Quantum Max Cut on a gyroelongated pentagonal pyramid

On 11 qubits, hᵢⱼ = (1 − SWAPᵢⱼ)/2 projects on a singlet. Bound the top eigenvalue λ of Σ hᵢⱼ over the 25 edges 1–2, 1–5, 1–6, 1–7, 1–11, 2–3, 2–7, 2–8, 2–11, 3–4, 3–8, 3–9, 3–11, 4–5, 4–9, 4–10, 4–11, 5–6, 5–10, 5–11, 6–7, 6–10, 7–8, 8–9, 9–10.

Bounds are rounded outwards (lower ones down, upper ones up). Percentages come from the printed bounds, and the share of λ that the matching achieves is rounded down.

Any state's score bounds λ from below. A maximum cut, {1,3,7,9,10,11} | {2,4,5,6,8}, misses 1–7, 1–11, 2–8, 3–9, 3–11, 4–5, 5–6, 9–10, and scores 17/2 as a product state. Singlets on the matching 1–11, 2–8, 3–9, 4–10, 6–7 leave 1/4 on the other edges, and score 5 + 20/4 = 10.

From above, a star of d edges has Σh ≤ (d+1)/2, so the positive parts of 2⟨h⟩ − 1 form a fractional matching. Its dual, yᵢ + yⱼ ≥ 1 with y = 1/2 on every vertex, gives λ ≤ (25 + 5.5)/2 = 15.25.

Squares of Hermitian operators are nonnegative, and expand by h² = h and {hᵢⱼ, hᵢₖ} = (hᵢⱼ + hᵢₖ − hⱼₖ)/2. Images are under the 10 symmetries generated by (2 5)(3 4)(6 7)(8 10) and (1 2 3 4 5)(6 7 8 9 10).
  (6 − 3(h₁,₂ + h₁,₅) − 2(h₁,₆ + h₁,₇ + h₁,₁₁))² = 36 − 13.5(h₁,₂ + h₁,₅) − 10(h₁,₆ + h₁,₇ + h₁,₁₁) − 4.5h₂,₅ − 3(h₂,₆ + h₂,₇ + h₂,₁₁ + h₅,₆ + h₅,₇ + h₅,₁₁) − 2(h₆,₇ + h₆,₁₁ + h₇,₁₁), weight 5, 5 images
  (9 − 4(h₁,₆ + h₅,₆ + h₆,₇ + h₆,₁₀))² = 81 − 32(h₁,₆ + h₅,₆ + h₆,₇ + h₆,₁₀) − 8(h₁,₅ + h₁,₇ + h₁,₁₀ + h₅,₇ + h₅,₁₀ + h₇,₁₀), weight 2, 5 images
  (3 − 2(h₁,₂ + h₁,₁₁ + h₂,₁₁))² = 9 − 6(h₁,₂ + h₁,₁₁ + h₂,₁₁), weight 12, 5 images
  (3 − 2(h₁,₆ + h₁,₇ + h₆,₇))² = 9 − 6(h₁,₆ + h₁,₇ + h₆,₇), weight 13, 5 images
The weighted sum is ≥ 0, with constant 5×5×36 + 5×2×81 + 5×12×9 + 5×13×9 = 2835. Dropping non-edges, each coefficient of −h should reach 223:
  1–2, 1–5, 2–3, 3–4, 4–5: 2×5×13.5 + 2×8 + 12×6 = 223
  10 edges like 1–6: 5×10 + 5×3 + 2×32 + 2×8 + 13×6 = 223
  1–11, 2–11, 3–11, 4–11, 5–11: 5×10 + 2×5×3 + 2×12×6 = 224
  6–7, 6–10, 7–8, 8–9, 9–10: 5×2 + 2×2×32 + 13×6 = 216, short by 7 each
Since h ≤ 1, λ ≤ (2835 + 35)/223 < 12.8700.

Diagonalization certifies 11.4519 ≤ λ ≤ 11.4520. Measured from the lower end, the stars are 33% off and these squares 12%. At level k of a hierarchy, a semidefinite program finds the best sum of squares of degree-k polynomials in Paulis or swaps:
  Pauli level 1 (9 moments): λ ≤ 15.2033, 33% off
  swap level 1 (123 moments): λ ≤ 12.0781, 5.5% off
  Pauli level 2 (123 moments, 0.1 s): λ ≤ 11.9225, 4.1% off
  swap level 1 plus products of two edges (840 moments, 4 s): λ ≤ 11.4621, 0.089% off

Uncertified ⟨h⟩ at swap level 1 (in brackets, the top eigenstate), for one edge of each symmetry class: 0.52 (0.49) on 1–2, 0.42 (0.43) on 1–6, 0.45 (0.44) on 1–11, 0.62 (0.50) on 6–7. The relaxation puts 17.870 on the 55 pairs within {1…11}, where a total spin ≥ 1/2 allows (11 − 1)(11 + 3)/8 = 17.5. That constraint alone gives 11.8624, closing 34% of the gap.

Total spin 11/2 scores 0. For each lower total spin S, the top eigenvalue, and its bound from swap level 1 with ⟨hS²⟩ = S(S+1)⟨h⟩ imposed:
  S = 9/2, irrep [10,1], dimension 11 − 1 = 10: x/2 ≈ 3.456, where x⁴ − 20x³ + 144x² − 435x + 449 = 0; bound 3.719
  S = 7/2, irrep [9,2], dimension 55 − 11 = 44: 6.521; bound 6.830
  S = 5/2, irrep [8,3], dimension 165 − 55 = 110: 8.796; bound 9.198
  S = 3/2, irrep [7,4], dimension 330 − 165 = 165: 10.397; bound 10.870
  S = 1/2, irrep [6,5], dimension 462 − 330 = 132: 11.452; bound 11.863
Only S = 1/2 has a bound reaching λ.

By the printed squares alone, the matching achieves 10/12.8700 ≥ 77.7% of λ.